LiBe⁶⁺ at a bond length of 2.5, lowest π state: a moment bootstrap for the energy, and which identities to add

An electron moves around two fixed nuclei on the z axis: A, of charge 4, at z = −1.25, and B, of charge 3, at z = 1.25. Its distances are a from A and b from B. E is the lowest level with angular momentum 1 about the z axis. In atomic units, without the constant Coulomb energy between A and B,
  H = −∇²/2 + V, with V = −4/a − 3/b.
A large variational calculation gives E ≈ −3.19627 (computed), and the continuum for this symmetry starts at 0. The task is to prove a lower bound without a basis set.

Use the prolate spheroidal coordinates λ = 2(a + b)/5 and μ = 2(a − b)/5, and let p = λ² − μ², so that λ ≥ 1, −1 ≤ μ ≤ 1 and V = 4μ/(5p) − 28λ/(5p). The lowest state is unique and has no nodes beyond those that its symmetry forces, so it is χ times a function of λ and μ, where χ = x + iy. As ∇²χ = 0, ∇²(χf) = χΔf, where Δf = ∇²f + 2∇χ·∇f/χ. Then
  |∇λ|² = 16(λ² − 1)/(25p), |∇μ|² = 16(1 − μ²)/(25p), ∇λ·∇μ = 0, Δλ = 64λ/(25p), Δμ = −64μ/(25p).

Let ψ be the lowest state, ⟨X⟩ the mean of X with weight |ψ|², and g = ∇ ln(ψ/χ). For any function f, ⟨f(H − E)⟩ = 0, which after integrating by parts reads
  ⟨f|g|²/2 + f(V − E) − Δf/4⟩ = 0.
For any vector field Y, integrating by parts gives
  ⟨Y·g + div Y/2⟩ = 0,
where div includes the weight |χ|², so that div(h∇v) = ∇h·∇v + hΔv. Here Y and ∇f must stay bounded near the charges, have no jumps, and grow at most like a power, so that no boundary term is left. The bootstrap keeps a few of these identities, forgets that they come from a wave function, and allows any probability distribution of the configuration and of g that satisfies them. The bound is the lowest energy of any allowed distribution. An identity that this distribution already satisfies can't improve it alone. One that it violates may not either, if other distributions tie with it. To prove a bound, add the identities with multipliers, so that f and Y become sums. Completing the square in g gives
  ⟨f(V − E) − Δf/4 + div Y/2 − |Y|²/(2f)⟩ ≤ 0, provided that f ≥ 0.
So if the function in these brackets is nowhere negative with E₀ in place of E, then (E − E₀)⟨f⟩ ≥ 0, and E ≥ E₀. “Proved” means that this was verified rigorously for all configurations by Bernstein subdivision. Proved bounds are rounded down, and the gaps and their percentages come from the bounds and E as printed. Limits are for ε → 0⁺, and a vanishing probability can still add to a mean that is large there. The distributions are rounded, so they meet even the kept identities only to within about 3% of their terms.

Each round scans a list of 28 simple identities for single additions, taking each f with its matching Y. It also looks for groups, by adding all the identities up to some degree and, if they gain, dropping the least useful in turn. It sets aside additions that gain too little, are numerically doubtful, or would bring more than 6 new identities or 17 in all. Of the rest it keeps the one with the largest estimate of ln(old gap/new gap)/(n + 1), even if another has a better bound. Here n is the number of identities added, and the gap is to the computed E. Any other additions shown are picked afterwards, and only if their bounds are worse and don't nearly tie. The tests on the distributions also come afterwards, and play no part in the choice.

Start with (1) and (2):
  (1) f = 1: ⟨|g|²⟩/2 + 4⟨μ/p⟩/5 − 28⟨λ/p⟩/5 − E = 0.
  (2) Y = ∇λ: ⟨∇λ·g⟩ + 32⟨λ/p⟩/25 = 0.
With f = 1 and Y = 5∇λ, E ≥ −8 is proved, which leaves a gap of 4.8 to the computed E.
The allowed distribution with the lowest energy is about this one (computed), which no wave function has:
  probability 1 at λ = 1/ε + 1, μ = 0 (far away, in the midplane), with g = −5∇λ
  probability 5ε at λ = 1, μ = ε − 1 (at A), with g = −5∇λ

Round 1. Some of the candidate identities, tested on this distribution with E = −8:
  (3) f = μ: ⟨μ|g|²⟩/2 + 16⟨μ/p⟩/25 − 28⟨λμ/p⟩/5 + 4⟨μ²/p⟩/5 − E⟨μ⟩ = 0.
    Here the left side is 0 − 1.6 + 14.0 + 2.0 + 0 ≈ 14.4.
  (4) Y = μ∇λ: ⟨μ∇λ·g⟩ + 32⟨λμ/p⟩/25 = 0.
    Here the left side is 0 − 3.20 ≈ −3.20.
  (5) Y = ∇μ: ⟨∇μ·g⟩ − 32⟨μ/p⟩/25 = 0.
    Here the left side is 0 + 3.20 ≈ 3.20.
  (6) Y = μ∇μ: ⟨μ∇μ·g⟩ + 8⟨1/p⟩/25 − 8⟨μ²/p⟩/5 = 0.
    Here the left side is 0 + 0.80 − 4.00 ≈ −3.20.
Adding identities to those kept so far would give (computed):
  (3) and (4): E ≥ −7.4
  (5): E ≥ −6.1
  (6): E ≥ −3.5
Keep (6). With f = 1 and Y = 3∇λ − 2.6μ∇μ, E ≥ −3.49 is proved, which leaves a gap of 0.29.
The allowed distribution with the lowest energy is about this one (computed), which no wave function has:
  probability 1 at λ = 1.39, μ = −0.68 (0.89 from A), with g = −3∇λ − 1.77∇μ

Round 2. Some of the candidate identities, tested on this distribution with E = −3.49:
  (3) as above.
    Here the left side is −1.49 − 0.30 + 3.60 + 0.25 − 2.37 ≈ −0.31.
  (4) as above.
    Here the left side is 0.828 − 0.823 ≈ 0.005.
  (7) Y = λ∇μ: ⟨λ∇μ·g⟩ − 32⟨λμ/p⟩/25 = 0.
    Here the left side is −0.576 + 0.823 ≈ 0.247.
  (5) as above.
    Here the left side is −0.414 + 0.592 ≈ 0.178.
Adding identities to those kept so far would give (computed):
  (3), (4) and (7): E ≥ −3.268
  (5): E ≥ −3.351
  (4): no gain (meaning under about 1% of what is left to gain)
  (7): E ≥ −3.362
Keep (3), (4) and (7). Leaving one of them out would give, for example (computed):
  (3) and (4) alone: E ≥ −3.381
  (3) and (7) alone: E ≥ −3.360
With f = 1 − 0.46μ and Y = (2.8 − 1.4μ)∇λ + (0.64λ − 2.32μ)∇μ, E ≥ −3.27 is proved, which leaves a gap of 0.074.
The allowed distribution with the lowest energy is about this one (computed), which no wave function has:
  probability 0.7 at λ = 1.41, μ = −0.67 (0.93 from A), with g = −2.86∇λ − 1.88∇μ
  probability 0.3 at λ = 1.43, μ = 0.61 (1.0 from B), with g = −2.71∇λ + 0.7∇μ

Round 3. Some of the candidate identities, tested on this distribution with E = −3.27:
  (8) Y = μ²∇μ: ⟨μ²∇μ·g⟩ + 16⟨μ/p⟩/25 − 48⟨μ³/p⟩/25 = 0.
    Here the left side is −0.117 − 0.125 + 0.184 ≈ −0.058.
  (5) as above.
    Here the left side is −0.251 + 0.250 ≈ −0.001.
  (9) Y = λμ²∇μ: ⟨λμ²∇μ·g⟩ + 16⟨λμ/p⟩/25 − 48⟨λμ³/p⟩/25 = 0.
    Here the left side is −0.164 − 0.175 + 0.259 ≈ −0.080.
  (10) Y = λμ∇μ: ⟨λμ∇μ·g⟩ + 8⟨λ/p⟩/25 − 8⟨λμ²/p⟩/5 = 0.
    Here the left side is 0.329 + 0.287 − 0.613 ≈ 0.003.
  (11) f = λ: ⟨λ|g|²⟩/2 − 16⟨λ/p⟩/25 − 28⟨λ²/p⟩/5 + 4⟨λμ/p⟩/5 − E⟨λ⟩ = 0.
    Here the left side is 2.71 − 0.57 − 7.12 − 0.22 + 4.63 ≈ −0.57.
  (12) Y = λ∇λ: ⟨λ∇λ·g⟩ + 8⟨λ²/p⟩/5 − 8⟨1/p⟩/25 = 0.
    Here the left side is −1.62 + 2.03 − 0.20 ≈ 0.21.
Adding identities to those kept so far would give (computed):
  (8): E ≥ −3.256
  (5): no gain
  (9): E ≥ −3.243
  (10): no gain
  (11) and (12): E ≥ −3.255
Keep (9). With f = 1 − 0.2μ and Y = (2.76 − 0.68μ)∇λ + (0.76λ − 2.14μ − 0.4λμ²)∇μ, E ≥ −3.245 is proved, which leaves a gap of 0.049.
The allowed distribution with the lowest energy is about this one (computed), which no wave function has:
  probability 0.831 at λ = 1.45, μ = −0.51 (1.2 from A), with g = −2.82∇λ − 1.85∇μ
  probability 0.089 at λ = 1.35, μ = 0.6 (0.94 from B), with g = −2.67∇λ + 0.51∇μ
  probability 0.08 at λ = 1.3, μ = −1 (on the axis, 0.38 from A), with g = −2.87∇λ − 2.17∇μ

Round 4. Some of the candidate identities, tested on this distribution with E = −3.245:
  (5) as above.
    Here the left side is −0.382 + 0.396 ≈ 0.014.
  (11) as above.
    Here the left side is 2.80 − 0.57 − 7.03 − 0.35 + 4.64 ≈ −0.51.
  (12) as above.
    Here the left side is −1.61 + 2.01 − 0.20 ≈ 0.20.
  (10) as above.
    Here the left side is 0.302 + 0.284 − 0.561 ≈ 0.025.
Adding identities to those kept so far would give (computed):
  (5), (11) and (12): E ≥ −3.227
  (10): E ≥ −3.242
  (5): E ≥ −3.241
Keep (5), (11) and (12). Leaving one of them out would give, for example (computed):
  (5) and (11) alone: E ≥ −3.241
  (11) and (12) alone: E ≥ −3.234
With f = 1 + 0.567λ − 0.322μ and Y = (2.694 + 1.8λ − 1.2μ)∇λ + (−1.4 + 2.4λ − 3.69μ − 0.7λμ²)∇μ, E ≥ −3.228 is proved, which leaves a gap of 0.032.
The allowed distribution with the lowest energy is about this one (computed), which no wave function has:
  probability 0.555 at λ = 1.29, μ = −0.62 (0.84 from A), with g = −2.98∇λ − 1.88∇μ
  probability 0.18 at λ = 1.41, μ = 0.58 (1.0 from B), with g = −2.81∇λ + 0.3∇μ
  probability 0.15 at λ = 1.9, μ = −0.2 (2.1 from A), with g = −2.97∇λ − 1.8∇μ
  probability 0.11 at λ = 1.65, μ = −1 (on the axis, 0.81 from A), with g = −3.04∇λ − 2.26∇μ
  probability 0.005 at λ = 1, μ = 0.55 (between A and B, 0.56 from B), with g = −2.76∇λ + 0.893∇μ
  probability 0.051ε at λ = 1/ε + 1, μ = 1 (far away, on the axis, on the side of B), with g = −3.17∇λ − 3∇μ

Round 5. Some of the candidate identities, tested on this distribution with E = −3.228:
  (13) f = μ²: ⟨μ²|g|²⟩/2 − 8⟨1/p⟩/25 + 8⟨μ²/p⟩/5 − 28⟨λμ²/p⟩/5 + 4⟨μ³/p⟩/5 − E⟨μ²⟩ = 0.
    Here the left side is 0.86 − 0.21 + 0.43 − 2.11 − 0.12 + 1.26 ≈ 0.11.
  (14) Y = μ²∇λ: ⟨μ²∇λ·g⟩ + 32⟨λμ²/p⟩/25 = 0.
    Here the left side is −0.499 + 0.483 ≈ −0.016.
  (15) Y = λμ∇λ: ⟨λμ∇λ·g⟩ + 8⟨λ²μ/p⟩/5 − 8⟨μ/p⟩/25 = 0.
    Here the left side is 0.610 − 0.835 + 0.088 ≈ −0.137.
  (16) f = λ²: ⟨λ²|g|²⟩/2 + 8⟨1/p⟩/25 − 8⟨λ²/p⟩/5 − 28⟨λ³/p⟩/5 + 4⟨λ²μ/p⟩/5 − E⟨λ²⟩ = 0.
    Here the left side tends to +∞.
  (8) as above.
    Here the left side is −0.120 − 0.175 + 0.279 ≈ −0.016.
Adding identities to those kept so far would give (computed):
  (13) and (14): E ≥ −3.223
  (15): no gain
  (8) and (16): E ≥ −3.211
Keep (8) and (16). Leaving one of them out would give, for example (computed):
  (16) alone: E ≥ −3.219
  (8) alone: E ≥ −3.223
With f = 1 − 0.016λ − 0.1414μ + 0.02λ² and Y = (2.447 + 0.3λ − 0.43μ)∇λ + (0.8 + 0.24λ − 2.035μ − 0.5μ² − 0.08λμ²)∇μ, E ≥ −3.2112 is proved, which leaves a gap of 0.015.
The allowed distribution with the lowest energy is about this one (computed), which no wave function has:
  probability 0.666 at λ = 1.36, μ = −0.54 (1.0 from A), with g = −2.83∇λ − 1.88∇μ
  probability 0.094 at λ = 2.1, μ = −1 (on the axis, 1.4 from A), with g = −2.93∇λ − 2.23∇μ
  probability 0.082 at λ = 1.87, μ = −0.48 (1.7 from A), with g = −2.9∇λ − 1.87∇μ
  probability 0.082 at λ = 2.14, μ = 0.6 (1.9 from B), with g = −2.91∇λ + 0.15∇μ
  probability 0.055 at λ = 1.1, μ = 0.6 (0.63 from B), with g = −2.73∇λ + 0.4∇μ
  probability 0.021 at λ = 1.13, μ = −1 (on the axis, 0.16 from A), with g = −2.8∇λ − 2.19∇μ

Round 6. Some of the candidate identities, tested on this distribution with E = −3.2112:
  (17) f = μ³: ⟨μ³|g|²⟩/2 − 24⟨μ/p⟩/25 + 72⟨μ³/p⟩/25 − 28⟨λμ³/p⟩/5 + 4⟨μ⁴/p⟩/5 − E⟨μ³⟩ = 0.
    Here the left side is −0.48 + 0.28 − 0.45 + 1.21 + 0.12 − 0.64 ≈ 0.04.
  (18) Y = μ³∇λ: ⟨μ³∇λ·g⟩ + 32⟨λμ³/p⟩/25 = 0.
    Here the left side is 0.297 − 0.276 ≈ 0.021.
  (13) as above.
    Here the left side is 0.81 − 0.20 + 0.42 − 2.04 − 0.12 + 1.21 ≈ 0.08.
  (14) as above.
    Here the left side is −0.488 + 0.467 ≈ −0.021.
  (15) as above.
    Here the left side is 0.818 − 0.939 + 0.095 ≈ −0.026.
Adding identities to those kept so far would give (computed):
  (17) and (18): E ≥ −3.2024
  (13) and (14): E ≥ −3.2104
  (15): E ≥ −3.2105
Keep (17) and (18). Leaving one of them out would give, for example (computed):
  (18) alone: E ≥ −3.2103
  (17) alone: E ≥ −3.2104
With f = 1 − 0.045λ + 0.013μ + 0.02λ² + 0.11μ³ and Y = (2.4798 + 0.2λ + 0.012μ + 0.4μ³)∇λ + (1.26 − 0.057λ − 1.8596μ − 0.8μ² − 0.09λμ²)∇μ, E ≥ −3.2027 is proved, which leaves a gap of 0.0064.
The allowed distribution with the lowest energy is about this one (computed), which no wave function has:
  probability 0.375 at λ = 1.28, μ = −0.48 (1.0 from A), with g = −2.81∇λ − 1.95∇μ
  probability 0.23 at λ = 1.98, μ = −0.59 (1.7 from A), with g = −2.91∇λ − 1.99∇μ
  probability 0.15 at λ = 1.23, μ = −0.86 (0.46 from A), with g = −2.75∇λ − 2.37∇μ
  probability 0.14 at λ = 1.36, μ = 0.46 (1.1 from B), with g = −2.82∇λ − 0.13∇μ
  probability 0.077 at λ = 2, μ = −0.94 (1.3 from A), with g = −2.86∇λ − 2.29∇μ
  probability 0.028 at λ = 1.9, μ = 0.5 (1.8 from B), with g = −2.9∇λ + 0.021∇μ

Round 7. Some of the candidate identities, tested on this distribution with E = −3.2027:
  (10) as above.
    Here the left side is 0.305 + 0.284 − 0.595 ≈ −0.006.
  (14) as above.
    Here the left side is −0.480 + 0.476 ≈ −0.004.
  (19) Y = λ²∇μ: ⟨λ²∇μ·g⟩ − 32⟨λ²μ/p⟩/25 = 0.
    Here the left side is −0.772 + 0.788 ≈ 0.016.
  (13) as above.
    Here the left side is 0.83 − 0.21 + 0.43 − 2.08 − 0.14 + 1.22 ≈ 0.05.
Adding identities to those kept so far would give (computed):
  (10): no gain
  (19): E ≥ −3.2020
  (13) and (14): E ≥ −3.1993
Keep (13) and (14). Leaving one of them out would give, for example (computed):
  (14) alone: E ≥ −3.2023
  (13) alone: E ≥ −3.2014
With f = 1 − 0.023λ − 0.058μ + 0.022λ² + 0.15μ² + 0.14μ³ and Y = (2.443 + 0.3λ − 0.17μ + 0.4μ² + 0.4μ³)∇λ + (1.16 + 0.045λ − 1.793μ − 0.53μ² + 0.008λμ²)∇μ, E ≥ −3.1995 is proved, which leaves a gap of 0.0032.
One more round was tried, but did not end in a better proved bound.

With 16 identities, the gap is 0.067% of the first one, and 0.10% of the binding energy.